Bose–Hubbard model on the square brush at filling 1/2

Each site of the infinite square brush (a square lattice of A sites, each with one B site hanging from it) holds any number of bosons, n = b†b. An A site (1/2 of all) has 4 square bonds and 1 pendant bond, and a B site has 1 pendant bond.
H = −Σ_square K_ij − Σ_pendant K_ij + Σ u_i, with K_ij = b_i†b_j + h.c. and u = n(n − 1).
Bound e, the lowest energy per site at mean density ⟨n⟩ = 1/2.

Bounds and percentage ranges are rounded outwards (lower ends down, upper ends up). Gaps and other percentages come from the printed numbers.

Anderson's bound writes H as a sum of overlapping cluster Hamiltonians h, each at least its lowest level. A chemical potential handles the density: replacing u by v = u + 3.1n shifts e by 1.55. Each h conserves N = Σ n, so small N can be diagonalized (levels at or near the minimum are rounded down, to certified floors). For the tail of large N, h is bounded by a sum of one-site floors, since ±K_ij ≤ n_i + n_j.
A square bond has h = −K₁₂ + 0.2(v₁ + v₂). On |1, 1⟩, |2, 0⟩ (symmetrized) it is [1.24, −2; −2, 1.64]. For N = 0…4 the lowest levels are 0, −0.38, −0.57, −0.567, −0.37. For whole n the floor is 0.2n² − 0.58n ≥ 0.3n − 0.96 on each end, so h ≥ 0.3N − 1.92, which is at least −0.42 from N = 5 on.
A pendant bond, from A to B, has h = −K₁₂ + 0.2v₁ + v₂. On |0, 2⟩, |1, 1⟩, |2, 0⟩ it is [8.2, −√2, 0; −√2, 3.72, −√2; 0, −√2, 1.64]. For N = 0…2 the lowest levels are 0, 0.267, 0.865. For whole n the floor is 0.2n² − 0.58n ≥ 0.6n − 1.74 on A and n² + 1.1n ≥ 0.6n on B, so h ≥ 0.6N − 1.74, which is at least 0.06 from N = 3 on.
So e ≥ −1.55 − 0.57 + 1/2 × 0 ≥ −2.120.

For the star of bonds around an A site, let h be 0.6u + 1.53n at the centre, plus the mean of 0.4u + 1.4n − 2K over its 4 square neighbours, plus u + 2.93n − K for its pendant neighbour. For N = 0…7 the lowest levels are 0, −0.305, −0.511, −0.639, −0.7003, −0.6999, −0.642, −0.528, and none is below −0.360 from there to N = 14. For whole n the floor is 0.6n² − 2.07n ≥ 0.44n − 2.62 on the centre, 0.1n² − 0.25n ≥ 0.44n − 1.17 on each of 4 tips and n² + 0.93n ≥ 0.44n on one tip, so h ≥ 0.44N − 7.3, which is at least −0.7 from N = 15 on. The stars add up to H with u replaced by u + 2.93n, so e ≥ −1.465 + 1/2 × (−0.7003) ≥ −1.816.

Trial states bound e from above. The best Gutzwiller product of one-site states that was found has probabilities P(0), P(1), … ≈ 0.353, 0.436, 0.175, 0.033, 0.003, <0.001, … with |⟨b⟩| = 0.94 on A, and 0.901, 0.096, 0.003, <0.001, … with |⟨b⟩| = 0.32 on B. From its unrounded amplitudes, on-site energy 0.2985 and hopping −2.0524 give e ≤ −1.753. Products of clusters of 2 sites, holding all the pendant bonds, give −1.755. Those of 4 sites, holding 1/4 of the square bonds and all the pendant bonds, give −1.757.

In the table, a cluster's bonds first have equal weights within a class, each with its share of its ends. Then each u, n and bond gets its own weight. The chemical potential is optimized for every entry. Sectors up to the listed N (lower for a row's smaller clusters) are certified one by one, on symmetric states, which hold the lowest level by Perron–Frobenius. An asterisk means that the tail's floor is reached, so a higher N could do better. Gaps from the reweighted bounds to −1.757 are relative to T = 2.05, the size of the hopping energy in the cluster product.
clusters | sites | N ≤ | states in the largest sector | e ≥ (equal) | e ≥ (reweighted) | gap | seconds
bonds | 2, 2 | 24 | 25 | −2.119 | −1.920* | 8.0% | 0.3
4-rings + pendant bonds | 4, 2 | 21 | 286 | −2.048 | −1.852* | 4.6% | 0.8
stars | 6 | 15 | 1333 | −1.827 | −1.816 | 2.9% | 0.5
two 4-rings on one bond + pendant bonds | 6, 2 | 31 | 94656 | −2.019 | −1.830* | 3.6% | 40

Once averaged over the lattice's symmetries, a state has the same ⟨n⟩, ⟨u⟩ and ⟨K⟩ throughout each class, and reweighting exploits that. The optimum of the equally weighted stars has these uncertified averages:
part | averages | its best share of the class's u or K
α: 1 A site of degree 5 | ⟨n⟩ = 0.84, ⟨u⟩ = 0.44 | 0.60
β: 4 A sites of degree 1 | ⟨n⟩ = 1.02, ⟨u⟩ = 0.64 | 0.40
γ: 1 B site of degree 1 | ⟨n⟩ = 0.09, ⟨u⟩ = 0.003 | 1.00
4 square bonds α–β | ⟨K⟩ = 1.82 | 1.00
1 pendant bond α–γ | ⟨K⟩ = 0.54 | 1.00
After reweighting, ⟨u⟩ = 0.51 on A sites, ⟨u⟩ = 0.004 on B sites, ⟨K⟩ = 1.78 on square bonds and ⟨K⟩ = 0.59 on pendant bonds. Leaving the weights of n or of u unoptimized gives −1.819 or −1.816. With all weights free, also making equivalent sites agree on every P(n) up to n = 4 adds nothing visible. At the reweighted optimum (−1.816) the 6-site cluster has N = 4 and 5 with weights 0.38 and 0.62. Thus −1.816 ≤ e ≤ −1.757, and the Gutzwiller bound is too high by 0.19% to 3.1% of T.

With the hopping scaled by s, using reweighted stars:
s | e ≥ | Gutzwiller e ≤ | its largest |⟨b⟩|
1/4 | −0.338 | −0.301 | 0.78
1/2 | −0.800 | −0.751 | 0.88
3/4 | −1.301 | −1.245 | 0.92
5/4 | −2.335 | −2.269 | 0.95
3/2 | −2.858 | −2.789 | 0.95
2 | −3.908 | −3.835 | 0.96
As e is concave in s, the true hopping energy at s = 1 is at least (−3.908 + 1.757)/1 = −2.151 and at most (−1.757 + 0.8)/0.5 = −1.914.